Weighted cluster bounds for the extended Hubbard model of poly(vinylene oxide)

An infinite chain of C2H2O units is modelled by one π orbital on each of the sites A, B (carbon); C (two-coordinate oxygen). Each cell's bonds, with the far end's cell offset in brackets, are of two types:
  α: A–B, with t = 2.6
  β: B–C, C–A(1), with t = 1.8
Each site has two bonds.

  H = Σ_bonds [−t T_ij + V q_i q_j] + Σ_sites [(U/2) q_i² + ε q_i],

with T_ij = Σ_σ (c†_iσ c_jσ + h.c.) and q_i = n_i − Z_i. Here V = 1.5 and U = 6; ε = 0, Z = 1 on A and B; ε = −2, Z = 2 on C. Energies are in eV. There are n = 4/3 electrons per site, or 4 per cell, and e is the ground-state energy per site. How well do clusters of 2 to 8 sites bound e from below?

Bounds are rounded outwards (lower ones down, upper ones up), and levels are rounded down unless marked “about”. Unless stated otherwise, gaps and percentages come from the printed numbers.

Single bonds. Sharing each site's terms equally among its bonds writes H − μ Σ q_i, with μ = 1, as a sum of two-site operators h.
  α, 1 per cell (1 = A, 2 = B): h = −2.6 T_12 + 1.5 q_1 q_2 + 1.5(q_1² + q_2²) − 0.5(q_1 + q_2). Its covalent and even ionic singlets form [[0, −5.2], [−5.2, 1.5]]. With N = 0 to 4 electrons the lowest levels are 5.5, −0.6, −4.5039, −1.6 and 3.5.
  β, 2 per cell (1 = B, 2 = C): h = −1.8 T_12 + 1.5 q_1 q_2 + 1.5(q_1² + q_2²) − 0.5 q_1 − 1.5 q_2. Its covalent and two ionic singlets form [[3, −1.8√2, −1.8√2], [−1.8√2, 7, 0], [−1.8√2, 0, 2]]. The levels are 14, 7.75 − 0.05√1921 ≥ 5.5585, −0.4797, 1.25 − 0.05√1921 ≥ −0.9415 and 1.
A cell has ⟨Σ q_i⟩ = 0, so e ≥ [−4.5039 + 2 × (−0.9415)]/3 ≥ −2.1290.

Upper bounds come from trial states. Uncorrelated sites, filled at random so as to minimize just the on-site terms, have energy 0. A Hartree–Fock state with no appreciable local spins and about equal densities on equivalent sites gives e ≤ −1.25222. Matrix-product states of bond dimension 16 and 40 give e ≤ −1.39756 and −1.39757. A gap is the distance from a lower bound to −1.39757, relative to the energy 1.39757 gained over the uncorrelated sites.

Anderson's clusters. Averaging a ground state over the lattice's symmetries keeps its energy and gives equivalent terms equal means. The equivalent sites are A ~ B. So if a cluster operator h has the same total coefficient, for each type of term, as one cell of H − μ Σ q_i, then 3e = ⟨h⟩, which is at least the lowest level λ of h over all sectors of particle number and Sᶻ. Each bound has its own best μ, and a cluster's means refer to a mixture of the lowest states of h with the right density. The table gives the lower bound on e when each total is shared equally, and when the shares are optimized. Sites are named by position, so B1 is site B of cell 1.
row | sites | bonds | largest sector | equal weights | optimized | gap | seconds
(a) | A0 B0 C0 | 1α 1β | 9 | −1.69324 | −1.64318 | 18% | <0.1
(b) | C0 A1 B1 C1 | 1α 2β | 36 | −1.46117 | −1.46117 | 4.6% | <0.1
(c) | A0 B0 C0 A1 B1 | 2α 2β | 100 | −1.41685 | −1.40976 | 0.87% | 0.2
(d) | A0 B0 C0 A1 B1 C1 | 2α 3β | 400 | −1.49024 | −1.40940 | 0.85% | 1
(e) | C0 A1 B1 C1 A2 B2 C2 | 2α 4β | 1225 | −1.43816 | −1.40151 | 0.28% | 2
(f) | A0 B0 C0 A1 B1 C1 A2 B2 | 3α 4β | 4900 | −1.40752 | −1.39898 | 0.10% | 11
With equal weights (d) and (e) each lose to some smaller cluster. Optimized, (e) with 7 sites beats every equal-weight row.

Number the sites as listed, from 1. Row (a) has bonds α 12, β 23. Its optimized weights, at μ = 0, round to
  h = −2.6 T_12 − 3.6 T_23 − 0.38 q_1² + 6.38 q_2² + 3 q_3² + 1.5 q_1 q_2 + 3 q_2 q_3 − 2 q_3 + 0.96 q_1 − 0.96 q_2.
With 0, 1, 2, … electrons the lowest levels are about 29.50, 11.24, −1.63, −4.38, −4.930, −1.56, 7.50. The proved minimum gives e ≥ −4.92953/3 ≥ −1.64318.

Row (c) has bonds α 12 45, β 23 34. Its optimized weights, at μ = 3.59, round to
  h = −2.6(T_12 + T_45)/2 − 3.6(T_23 + T_34)/2 + 1.85(q_1² + q_5²)/2 + 4.15(q_2² + q_4²)/2 + 3 q_3² + 1.5(q_1 q_2 + q_4 q_5)/2 + 3(q_2 q_3 + q_3 q_4)/2 − 5.59 q_3 − 3.25(q_1 + q_5)/2 − 3.93(q_2 + q_4)/2.
The levels are about 43.86, 25.64, 12.65, 6.96, 2.15, −1.23, −4.229, −4.228, −3.93, −2.07, 0.32. The proved minimum gives e ≥ −4.22946/3 = −1.40982. A separate certificate, not shown, has less rounded coefficients, and its own minimum over all particle numbers gives −1.40976.

Row (e) has bonds α 23 56, β 12 34 45 67. In its certificate, at μ = 0.573, h is the sum over rows of the coefficient times the average of the operators.
operators | equal share | mean at equal shares (uncertified) | optimized coefficient, rounded
T_ij on β bonds, total −3.6:
  T_12, T_67 | 1/2 | 0.50 | −0.696
  T_34, T_45 | 1/2 | 0.50 | −2.904
q_i² on A and B, total 6:
  q_2², q_6² | 1/2 | 0.33 | 2.454
  q_3², q_5² | 1/2 | 0.33 | 3.546
q_i² on C, total 3:
  q_1², q_7² | 2/3 | 0.07 | 0.452
  q_4² | 1/3 | 0.15 | 2.548
q_i q_j on β bonds, total 3:
  q_1 q_2, q_6 q_7 | 1/2 | −0.04 | 0.758
  q_3 q_4, q_4 q_5 | 1/2 | −0.05 | 2.242
q_i on C, total −2.573:
  q_1, q_7 | 2/3 | −0.07 | 0.385
  q_4 | 1/3 | −0.14 | −2.958
q_i on A and B, total −1.146:
  q_2, q_6 | 1/2 | 0.03 | −0.373
  q_3, q_5 | 1/2 | 0.06 | −0.773
The terms that leave no choice add −2.6(T_23 + T_56)/2 + 1.5(q_2 q_3 + q_5 q_6)/2.
The levels are about 31.79, 18.42, 9.38, 5.09, 1.37, −1.18, −3.30, −3.76, −4.171, −4.205, −4.205, −2.55, −0.63, 2.69, 6.35. The proved minimum gives e ≥ −4.20456/3 = −1.40152. A separate certificate with less rounded coefficients gives −1.40151. Equal weights let ⟨q_4²⟩ exceed ⟨q_1²⟩ by 0.08, and the optimum brings both to about 0.09.

Reweighting (e) gains 0.03665, or 90% of its gap at equal weights. By the unrounded bounds of separate runs, reweighting only q_i² gives 27% of that gain, only q_i gives 25%, only q_i q_j gives 1% and only T_ij gives under 1%. Reweighting all but q_i² gives 97%, all but q_i gives 87%, all but q_i q_j gives 99% and all but T_ij gives 47%.

The gap 0.00394 of (e) splits among the terms of H by the difference of their uncertified means:
term | coefficient per site | mean in the bound | in the best trial state | part of the gap
T_ij on α bonds | −13/15 | 1.75056 | 1.75605 | −0.0048
T_ij on β bonds | −1.2 | 0.42625 | 0.41293 | 0.0160
q_i² on A and B | 2 | 0.32411 | 0.32233 | −0.0036
q_i² on C | 1 | 0.09172 | 0.08871 | −0.0030
q_i q_j on α bonds | 0.5 | −0.27375 | −0.27522 | −0.0007
q_i q_j on β bonds | 1 | −0.03568 | −0.03376 | 0.0019
q_i on C | −2/3 | −0.08964 | −0.08678 | −0.0019

Result: −1.39898 ≤ e ≤ −1.39757 eV, a gap of 0.10%. The lower bound comes from row (f), by a separate certificate that is not shown. The best mean-field energy found, −1.25222, is too high by 0.14535 to 0.14676.